Counting the levels of the Cornell potential for bottom–charm mesons

In the continuum in three dimensions, H = −0.4∇² + V(r), in GeV and GeV⁻¹, for a reduced mass of 1.25, with V(r) = −0.4/r + 0.15r. For E = 1.8, 1.5 and 1.1, limit the number N(ℓ) of levels below E with angular momentum ℓ, and the total Σ(2ℓ + 1)N(ℓ).

Limits and their constants are rounded outwards to the digits shown (lower ones down, upper ones up), before being turned into whole counts. The tables' limits and the percentages come from the printed numbers.

In t = ln r, N(ℓ) counts the levels of −d²/dt² − q below −λ², where λ = ℓ + ½ and q = r²(E − V)/0.4. At E = 1.8, q = r + 4.5r² − 0.375r³, which peaks at r ≈ 8.1 and vanishes at 12.2. As q ≤ 104.06 ≤ 10.5², only ℓ ≤ 9 can count (Hardy). Each nodal interval needs its own share of ∫q₊^p dt, where q₊ = max(q, 0) (Bargmann for p = 1, otherwise Glaser–Martin–Grosse–Thirring):
∫q₊ dt ≈ 120.11, times 1/2, gives N ≤ 60.06/λ
∫q₊² dt ≈ 8367.3, times 3/16, gives N ≤ 1569/λ³
∫q₊⁴ dt ≈ 6.2388×10⁷, times 945/8192, gives N ≤ 7197000/λ⁷
∫√q₊ dt ≈ 18.794, times 2/π, gives N ≤ 11.97, as V is monotonic (Calogero–Cohn)
Solvable wells in t, with y ∝ r^b, give both limits. Morse's c + A(2y − y²) has ⌈(√A − √(λ² − c))/|b| − ½⌉ levels. A negative count means none. Interval arithmetic proves:
(a) Aimed at ℓ = 6, y = (r/8.1)² allows q ≥ −5.95 + 110(2y − y²), so N ≥ ⌈4.744 − √(λ² + 5.95)/2⌉.
(b) Aimed at ℓ = 0, y = (r/8.4)² allows q ≥ 100(2y − y²), so N ≥ ⌈4.500 − λ/2⌉.
(c) Aimed at ℓ = 0, y = (r/8.1)^(3/2) allows q ≤ 0.01 + 110(2y − y²), so N ≤ ⌈6.493 − 2√(λ² − 0.01)/3⌉.
The table has the three integral limits that depend on λ, which are to be rounded down, and the lettered ones, which are to be rounded up. Then come the range that all the limits prove, Calogero and Cohn's included, and the true N from a validated node count.
ℓ | p=1 | p=2 | p=4 | (a) | (b) | (c) | proved | N
0 | 120.2 | 12600 | 922000000 | 3.49 | 4.25 | 6.17 | 5–7 | 6
1 | 40.1 | 465 | 422000 | 3.31 | 3.75 | 5.50 | 4–6 | 5
2 | 24.1 | 101 | 11800 | 2.99 | 3.25 | 4.83 | 4–5 | 4
3 | 17.2 | 36.6 | 1120 | 2.61 | 2.75 | 4.17 | 3–5 | 4
4 | 13.4 | 17.3 | 193 | 2.18 | 2.25 | 3.50 | 3–4 | 3
5 | 10.92 | 9.44 | 47.3 | 1.73 | 1.75 | 2.83 | 2–3 | 3
6 | 9.24 | 5.72 | 14.7 | 1.27 | 1.25 | 2.17 | 2–3 | 2
7 | 8.01 | 3.72 | 5.40 | 0.80 | 0.75 | 1.50 | 1–2 | 2
8 | 7.07 | 2.56 | 2.25 | 0.32 | 0.25 | 0.83 | 1 | 1
9 | 6.33 | 1.84 | 1.04 | −0.17 | −0.25 | 0.17 | 0–1 | 0
The total, 202, is bracketed by 5 + 12 + 20 + 21 + 27 + 22 + 26 + 15 + 17 = 165 and 7 + 18 + 25 + 35 + 36 + 33 + 39 + 30 + 17 + 19 = 259. For ℓ ≤ 9, Bargmann alone allows 1176, and all the integrals 537. Numerically, as λ rises from ½, N drops at λ ≈ 0.64, 2.37, 4.13, 5.89, 7.62 and 9.35. These have Σλ ≈ 30.00 and Σλ³ ≈ 1548, which are 50% and 99% of their Lieb–Thirring limits, 60.06 and 1569.

At E = 1.5, q = r + 3.75r² − 0.375r³, which peaks at r ≈ 6.8 and vanishes at 10.3. As q ≤ 62.29 ≤ 8.5², only ℓ ≤ 7 can count. The integrals are about 72.631, 3019.6, 8059700 and 14.811, so N ≤ 36.32/λ, 566.2/λ³, 929800/λ⁷ and 9.43.
(a) Aimed at ℓ = 0, y = (r/6.8)² allows q ≥ 62(2y − y²), so N ≥ ⌈3.437 − λ/2⌉.
(b) Aimed at ℓ = 0, y = (r/6.8)^(3/2) allows q ≤ 0.01 + 63(2y − y²), so N ≤ ⌈4.792 − 2√(λ² − 0.01)/3⌉.
ℓ | p=1 | p=2 | p=4 | (a) | (b) | proved | N
0 | 72.7 | 4530 | 120000000 | 3.18 | 4.47 | 4–5 | 4
1 | 24.3 | 168 | 54500 | 2.68 | 3.80 | 3–4 | 4
2 | 14.6 | 36.3 | 1530 | 2.18 | 3.13 | 3–4 | 3
3 | 10.4 | 13.3 | 145 | 1.68 | 2.46 | 2–3 | 3
4 | 8.08 | 6.22 | 24.9 | 1.18 | 1.80 | 2 | 2
5 | 6.61 | 3.41 | 6.11 | 0.68 | 1.13 | 1–2 | 1
6 | 5.59 | 2.07 | 1.90 | 0.18 | 0.46 | 1 | 1
7 | 4.85 | 1.35 | 0.70 | −0.32 | −0.20 | 0 | 0
The total, 94, is bracketed by 4 + 9 + 15 + 14 + 18 + 11 + 13 = 84 and 5 + 12 + 20 + 21 + 18 + 22 + 13 = 111.

At E = 1.1, q = r + 2.75r² − 0.375r³, which peaks at r ≈ 5.1 and vanishes at 7.68. As q ≤ 26.89 ≤ 5.5², only ℓ ≤ 4 can count. The integrals are about 32.158, 573.04, 284280 and 10.135, so N ≤ 16.08/λ, 107.5/λ³, 32800/λ⁷ and 6.46.
(a) Aimed at ℓ = 3, y = (r/5.1)² allows q ≥ −0.13 + 27(2y − y²), so N ≥ ⌈2.098 − √(λ² + 0.13)/2⌉.
(b) Aimed at ℓ = 0, y = (r/5.3)² allows q ≥ 26(2y − y²), so N ≥ ⌈2.049 − λ/2⌉.
(c) Aimed at ℓ = 0, y = (r/5.1)^(3/2) allows q ≤ 0.01 + 27(2y − y²), so N ≤ ⌈2.965 − 2√(λ² − 0.01)/3⌉.
ℓ | p=1 | p=2 | p=4 | (a) | (b) | (c) | proved | N
0 | 32.2 | 860 | 4200000 | 1.78 | 1.79 | 2.64 | 2–3 | 3
1 | 10.8 | 31.9 | 1920 | 1.32 | 1.29 | 1.97 | 2 | 2
2 | 6.44 | 6.88 | 53.8 | 0.83 | 0.79 | 1.30 | 1–2 | 2
3 | 4.60 | 2.51 | 5.10 | 0.33 | 0.29 | 0.64 | 1 | 1
4 | 3.58 | 1.18 | 0.88 | −0.16 | −0.21 | −0.03 | 0 | 0
The total, 26, is bracketed by 2 + 6 + 5 + 7 = 20 and 3 + 6 + 10 + 7 = 26.